Onsager's bound for 30 ions in an anisotropic harmonic trap

30 classical point ions move in three dimensions, each of charge q = 1. A pair at distance r has the energy qq′/r, and the trap gives each particle (x² + 9y² + 9z²)/2. Enclose the lowest energy E₀.

Bounds are rounded outwards (lower ones down, upper ones up), and the balanced spring constants down. Gaps come from the printed bounds.

Onsager's idea is to smear each charge over a ball of radius a. By Newton's theorem that can only lower the repulsions, and it adds the self-energy 3q²/(5a). The result is a charged fluid, whose energy is convex in its density, so it can't lie below the fluid's equilibrium.

The fluid. A uniform ellipsoid with charge Q = 30 cancels the trap if its semi-axes have the product 3Q/19 = 90/19 and its depolarizing factors are 1/19, 9/19 and 9/19. The semi-axes X, Y, Z = 5.05186, 0.96833, 0.96833 balance spring constants of 0.99998, 8.99980, 8.99980, just below the true ones, which keeps the bound valid. Its energy is 0.9Q² R_F(X², Y², Z²) = 810 × 0.471094 ≈ 381.586, with Carlson's elliptic integral.

Smearing also raises a particle's trap energy by (19/10)qa². The two costs are least at a³ = (3/19)q, when the ball has the fluid's density, and then total 0.9q²/a. So a = 0.5405, and with the unrounded a each particle costs 1.66515. Subtracting 49.955 gives E₀ ≥ 331.63.

The best of 300 numerical descents gives 331.63 ≤ E₀ ≤ 332.96. Smearing adds 1.753 to each of its second moments Σqx², which the table compares with the fluid's.
axis | fluid's edge | farthest particle | fluid's moment | crystal's | smeared crystal's
x | 5.05 | 4.31 | 153.1 | 151.1 | 152.9
y | 0.97 | 0.55 | 5.626 | 3.953 | 5.706
z | 0.97 | 0.56 | 5.626 | 3.924 | 5.677

Overlapping balls account for 8.5% of the gap (uncertified, from unrounded values): 78 pairs within 1.08, the closest at 0.77. The rest is the smeared crystal's energy above the fluid's. Relative to the correlation energy, 48.63, by which the crystal undercuts the 381.586 of the fluid, the gap is 2.7%. Other shapes, each at its best size, do no better:
smearing | lower bound | gap
hollow spheres | 329.13 | 7.9%
Gaussian clouds | 329.93 | 6.2%

By the virial theorem the trap holds a third of E₀, so in any ground state its energy is between 110.54 and 110.99.